Rydberg blockade on a 10-site patch of the triangular lattice, at detuning Δ = 0.5

10 atoms sit on a triangular grid of spacing 1 (dots are empty):
 .   .   .   1
   2   3   4   5
 6   7   8   9
  10   .   .   .
A radius of 1.3 blockades 17 pairs: 1–4, 1–5, 2–3, 2–6, 2–7, 3–4, 3–7, 3–8, 4–5, 4–8, 4–9, 5–9, 6–7, 6–10, 7–8, 7–10, 8–9. No such pair may be doubly excited. In units of half the Rabi frequency, H = −Σ σˣᵢ − Δk on the allowed configurations, where k counts excited atoms and Δ = 0.5. Bound the lowest energy E₀.

Bounds, including those on Hψ/ψ, ⟨k⟩ and the cliques' levels, are rounded outwards (lower ones down, upper ones up). Widths come from the printed bounds.

Keeping the blockade only inside the cliques {1,4,5}, {2,3,7}, {6,10}, {8,9} enlarges the space, which can only lower the energy. Each clique is then a superatom whose drive grows as √size, with lowest level −(0.5 + √(0.25 + 4×3))/2 = −2 and −(0.5 + √(0.25 + 4×2))/2 > −1.687, so E₀ ≥ −2×2 − 2×1.687 = −7.374.

Off-diagonal elements are ≤ 0, so E₀ ≥ min Hψ/ψ for any ψ > 0 (Barta). The N(k) configurations with k excitations leave at most F(k) atoms free to be excited. Take ψ = 0.74ᵏ. Then Hψ/ψ (last column) is lowest for an excited set that leaves the most free:
k | N | such a set | its free atoms | F | −k/0.74 − 0.5k − 0.74F ≥
0 | 1 | {} | {1…10} | 10 | −7.4
1 | 10 | {1} | {2,3,6…10} | 7 | −7.04
2 | 28 | {1,9} | {2,3,6,7,10} | 5 | −7.41
3 | 22 | {1,2,10} | {8,9} | 2 | −7.04
4 | 5 | {1,2,8,10} | {} | 0 | −7.41
So this ψ gives E₀ ≥ −7.41. From above, ψ = 0.7ᵏ weights the rows by N×0.49ᵏ ≈ 1, 4.90, 6.72, 2.59, 0.288. The unrounded weights give ⟨k⟩ ≥ 1.759, so E₀ ≤ −(0.5 + 2/0.7)⟨k⟩ ≤ −5.90.

Now let ψ be any function of k. Barta gives E₀ ≥ −7.22 if every ratio r(k) = ψ(k+1)/ψ(k) has F(k)r(k) ≤ 7.22 − 0.5k − k/r(k−1). Rounding each down:
  r(0) = 7.22/10 → 0.722
  r(1) = (7.22 − 0.5 − 1/0.722)/7 → 0.762
  r(2) = (7.22 − 1 − 2/0.762)/5 → 0.719
  r(3) = (7.22 − 1.5 − 3/0.719)/2 → 0.773
and finally 7.22 − 2 − 4/0.773 ≈ 0.045 ≥ 0. This is a tridiagonal eigenproblem with squared off-diagonals (k+1)F(k) = 10, 14, 15, 8. Rayleigh's upper bound replaces F(k) by its mean (k+1)N(k+1)/N(k), giving 10, 2²×28/10 ≈ 11.2, 3²×22/28 ≈ 7.07, 4²×5/22 ≈ 3.64.

Or each excited atom brings its own factor:
atoms | neighbours | factor | true occupation ≈
1, 10 | 1: {4,5} | 0.8 | 0.43
2, 9 | 2: {3,6,7} | 0.8 | 0.30
5, 6 | 5: {1,4,9} | 0.8 | 0.11
3, 8 | 3: {2,4,7,8} | 0.8 | 0.19
4, 7 | 4: {1,3,5,8,9} | 0.33 | 0.02
Of the 66 configurations, none is worse than the first of these three:
  {4,7} excited, none free: −1 − 2/0.33 ≥ −7.061
  none excited, all free: −8×0.8 − 2×0.33 ≥ −7.060
  {1,7,9} excited, none free: −1.5 − 2/0.8 − 1/0.33 ≥ −7.031
So E₀ ≥ −7.061, against −7.41 with one factor.

Barta's and Rayleigh's bounds, each optimized separately, with parameters counted after symmetry and widths relative to the 4.2209 that driving provably gains below −2:
  ψ(k), from the two tridiagonal eigenvalues (4 parameters): [−7.2150, −5.9592], 30%
  a factor per excited atom (5 parameters): [−7.0280, −6.1824], 20%
  × a function of k (8 parameters): [−6.7123, −6.1924], 12%
  × a factor per free atom (12 parameters): [−6.3003, −6.2181], 1.9%
  × pair factors at distance 2 in the blockade graph (17 parameters): [−6.2598, −6.2199], 0.95%
  eigenvector (all 66 configurations): [−6.2210, −6.2209]

Elsewhere ψ(k) gives [−2.17, −2.05] at Δ = −4, [−6.17, −5.12] at Δ = 0, [−11.21, −9.77] at Δ = 2 and [−80.40, −80.18] at Δ = 20. For large Δ the ends approach −4Δ − 8/Δ and −4Δ − 3.64/Δ.